A conformal image of the disc, of degree 7

The region is the image of |z| < 1 under f = z + 3z²/8 + z³/12 + z⁴/16 + z⁵/20 + z⁶/24 + z⁷/28. Bound the lowest eigenvalue λ of the continuum −∇² with a hard wall.

Bounds are rounded outwards (lower ones down, upper ones up). Gaps and percentages come from the printed bounds.

Here f′ = 1 + 3z/4 + z²/4 + z³/4 + z⁴/4 + z⁵/4 + z⁶/4. As (1 − z)f′ = 1 − z/4 − z²/2 − z⁷/4 has a positive real part, f is close-to-convex and so one-to-one (Kaplan). Pulled back to the disc, with z = r exp(iθ), the problem is −∇²ψ = λ|f′|²ψ. The area is π(1 + 9/32 + 1/48 + 1/64 + 1/80 + 1/96 + 1/112) ≤ 1.34956π, so with j = 2.4048255…, Faber–Krahn gives λ ≥ j²/1.34956 ≥ 4.285. The trial state 1 − r² gives λ ≤ 1/(1/6 + 3/128 + 1/960 + 1/1920 + 1/3360 + 1/5376 + 1/8064) ≤ 5.201. The torsion function solves −∇²w₁ = |f′|² term by term:

source | term of w₁ | ∫source×w₁/π
1 | (1 − r²)/4 | 233/1536
9r²/16 | 9(1 − r⁴)/256 | 0.029144
r⁴/16 | (1 − r⁶)/576 | 0.001644
r⁶/16 | (1 − r⁸)/1024 | 0.000996
r⁸/16 | (1 − r¹⁰)/1600 | 0.000669
r¹⁰/16 | (1 − r¹²)/2304 | 0.000481
r¹²/16 | (1 − r¹⁴)/3136 | 0.000362
3r/2 × cos θ | 3(r − r³)/16 × cos θ | 57/2048
3r³/8 × cos θ | (r − r⁵)/64 × cos θ | 0.003529
r⁵/8 × cos θ | (r − r⁷)/384 × cos θ | 0.000713
r⁷/8 × cos θ | (r − r⁹)/640 × cos θ | 0.000479
r⁹/8 × cos θ | (r − r¹¹)/960 × cos θ | 0.000344
r¹¹/8 × cos θ | (r − r¹³)/1344 × cos θ | 0.000259
r²/2 × cos 2θ | (r² − r⁴)/24 × cos 2θ | 0.001454
3r⁴/8 × cos 2θ | 3(r² − r⁶)/256 × cos 2θ | 0.000669
r⁶/8 × cos 2θ | (r² − r⁸)/480 × cos 2θ | 0.000151
r⁸/8 × cos 2θ | (r² − r¹⁰)/768 × cos 2θ | 0.000109
r¹⁰/8 × cos 2θ | (r² − r¹²)/1120 × cos 2θ | 0.000083
r³/2 × cos 3θ | (r³ − r⁵)/32 × cos 3θ | 0.000667
3r⁵/8 × cos 3θ | 3(r³ − r⁷)/320 × cos 3θ | 0.000339
r⁷/8 × cos 3θ | (r³ − r⁹)/576 × cos 3θ | 0.000082
r⁹/8 × cos 3θ | (r³ − r¹¹)/896 × cos 3θ | 0.000062
r⁴/2 × cos 4θ | (r⁴ − r⁶)/40 × cos 4θ | 0.000348
3r⁶/8 × cos 4θ | (r⁴ − r⁸)/128 × cos 4θ | 0.000188
r⁸/8 × cos 4θ | (r⁴ − r¹⁰)/672 × cos 4θ | 0.000047
r⁵/2 × cos 5θ | (r⁵ − r⁷)/48 × cos 5θ | 0.000194
3r⁷/8 × cos 5θ | 3(r⁵ − r⁹)/448 × cos 5θ | 0.000110
r⁶/2 × cos 6θ | (r⁶ − r⁸)/56 × cos 6θ | 0.000080

The last column adds up to m₁ ≤ 0.22273. The disc with the same torsional rigidity πm₁ has a lower level (Kohler-Jobin), so λ ≥ j²/√(8m₁) ≥ 4.3324. Iterate −∇²wₙ₊₁ = |f′|²wₙ exactly, with mₙ = ∫|f′|²wₙ/π and m₀ = area/π. Then wₙ has the energy m₂ₙ₋₁/m₂ₙ, an upper bound, and the variance m₂ₙ₋₂/m₂ₙ − (m₂ₙ₋₁/m₂ₙ)². From below, Payne–Rayner's (∫ψ)² ≥ (4π/λ)∫ψ² gives λ²ⁿ⁺¹ ≥ 4/m₂ₙ, and Temple can use λ₂ ≥ 8.57, twice Faber–Krahn's bound (Krahn–Szegő).

n | m₂ₙ₋₁ | m₂ₙ | variance | Payne–Rayner | Temple | upper | Temple's gap/upper | time so far
1 | 0.222728 | 0.0491804 | 6.931 | 4.3326 | 2.813 | 4.529 | 38% | 7 ms
2 | 0.0112098 | 0.00256846 | 0.10 | 4.3498 | 4.340 | 4.3645 | 0.56% | 30 ms
3 | 0.000589069 | 0.000135126 | 0.0035 | 4.3527 | 4.35857 | 4.35941 | 0.019% | 0.1 s

The best mixtures of the first two, three and four iterates put λ in [4.348, 4.361], [4.359178, 4.359211] and [4.359208, 4.359209]. Against the last upper bound, Faber–Krahn is 1.7% too low, and Kohler-Jobin 0.61%.